Gap between bands 1 and 2 in the continuum model of graphene twisted by 1.5°, with a 50 meV bias

Write wave vectors in the basis of two unit moiré reciprocal vectors, the second 60° anticlockwise of the first, so that G has integer entries and K = (1/3, 1/3). In one valley and in meV, layer 1 has 450 σ·p + 25 with p = k + G + K, and layer 2 has 450 σ·p − 25 with p = k + G − K. Tunnelling from 2 to 1 is T = Σ (40 + 100 σ·n) exp(iq·r), over q = (−1/3, −1/3), (2/3, −1/3), (−1/3, 2/3), where n is q's direction turned anticlockwise by 90°. Number the bands in order as …, −1, 1, …, continuing from the bare cones. Bound Δ = min E₂(k) − max E₁(k).

Bounds, including those on ‖W‖ and |k| below, are rounded outwards (lower ones down, upper ones up). Percentages and bounds on Δ come from the printed numbers.

T is 40 times one sum of three phases on its diagonal, and 100 times two others off it, and the three sums' squared sizes add up to 9. So W, which is all of H but the kinetic term, has ‖W‖ ≤ 3√(40² + 100²) + 25 ≤ 349.

H has no lowest level, so a truncated matrix A gives no bound by itself. In the window |E| < 270, and for |k| ≤ 0.578, an omitted wave keeps a margin d = 450(|G ± K| − 0.578) − 349 − 270. If every d is positive, the omitted block of H − E has an inverse between ±1/d, even while W is being switched on. So by the Schur complement, with N states kept, bands 1 and 2 lie between levels N/2 + 1 and N/2 + 2 of A − R and the same levels of A + R, where R = Σ W|p⟩⟨p|W/d over the omitted states. A bound counts only if it falls inside the window. Where a coarse search puts the edges:

states | least d | E₁ at Γ, in A | certified | E₂ at (1/6, −1/6), in A | certified
24 | 450(√(7/3) − 0.578) − 619 ≈ −192 | 74.27 | no bound | 143.37 | no bound
48 | 450(√(13/3) − 0.578) − 619 ≈ 58 | 74.07 | [72.9, 74.9] | 143.00 | [141.7, 143.8]
108 | 450(√(25/3) − 0.578) − 619 ≈ 420 | 74.081 | [74.081, 74.082] | 142.994 | [142.994, 142.995]

In A, E₁ is too low with 48 states and too high with 24 states, and E₂ is too high with 24 states. Threefold rotations leave 1/3 of the zone, a polygon with corners Γ = (0, 0), M′ = (1/2, −1/2), M = (0, 1/2), K′ = (2/3, −1/3) and K = (1/3, 1/3).

k | bare cones | E₁ | E₂
Γ | 260, 260 | [74.0, 74.1] | [151.3, 151.4]
M′ | 130, 130 | [30.8, 30.9] | [184.8, 184.9]
K | 0, 260 | [−8.0, −7.9] | [230.7, 230.8]
K′ | 0, 260 | [7.9, 8.1] | [202.1, 202.2]

A is affine in k. On a triangle, the top Ritz value of A + R in the centre's states up to band 1 is convex, and so greatest at a corner. Six triangles give E₁ ≤ 106.6:

corners | top Ritz value there
Γ, M, (1/6, 1/6) | 102.7, 50.3, 43.1
Γ, (1/3, −1/6), K | 106.6, 63.7, 40.3
Γ, M′, (1/3, −1/6) | 100.1, 51.7, 53.8
(1/6, 1/6), M, K | 44.5, 45.0, 0.9
(1/3, −1/6), M′, K′ | 54.2, 49.4, 19.5
(1/3, −1/6), K′, K | 55.5, 44.3, 53.5

For E₂, add to A − R a large multiple of the projector on the centre's states up to band 1. By its rank, the least eigenvalue is still at most the level that bounds E₂. That is concave, and so least at a corner. Six triangles give E₂ ≥ 109.5:

corners | least eigenvalue there
Γ, M, (1/6, 1/6) | 112.8, 150.2, 166.8
Γ, (1/3, −1/6), K | 109.5, 142.3, 187.6
Γ, M′, (1/3, −1/6) | 116.0, 148.1, 150.1
(1/6, 1/6), M, K | 161.8, 168.0, 225.8
(1/3, −1/6), M′, K′ | 146.4, 163.6, 196.1
(1/3, −1/6), K′, K | 149.5, 173.1, 172.9

Conversely, E₁ ≥ 74.081 at Γ and E₂ ≤ 142.392 at (1/6, −7/48), found by the bisection below, so Δ ≤ 68.311. The slack is the distance to that, as a share of its size. Now bisect the worst cell repeatedly, each half keeping its parent's bound if that is better.

triangles | max E₁ ≤ | min E₂ ≥ | Δ ≥ | slack | time
6 + 6 | 106.6 | 109.5 | 2.9 | 96% | 0.2 s
24 + 24 | 75.3 | 140.9 | 65.6 | 4.0% | 1.0 s
100 + 100 | 74.082 | 142.346 | 68.264 | 0.069% | 4.5 s

So 68.264 ≤ Δ ≤ 68.311 meV. Discarding the cells whose bounds rule them out puts the maximum within 0.0012 of Γ and the minimum within 0.037 of (1/6, −7/48), up to symmetry, so the gap is indirect.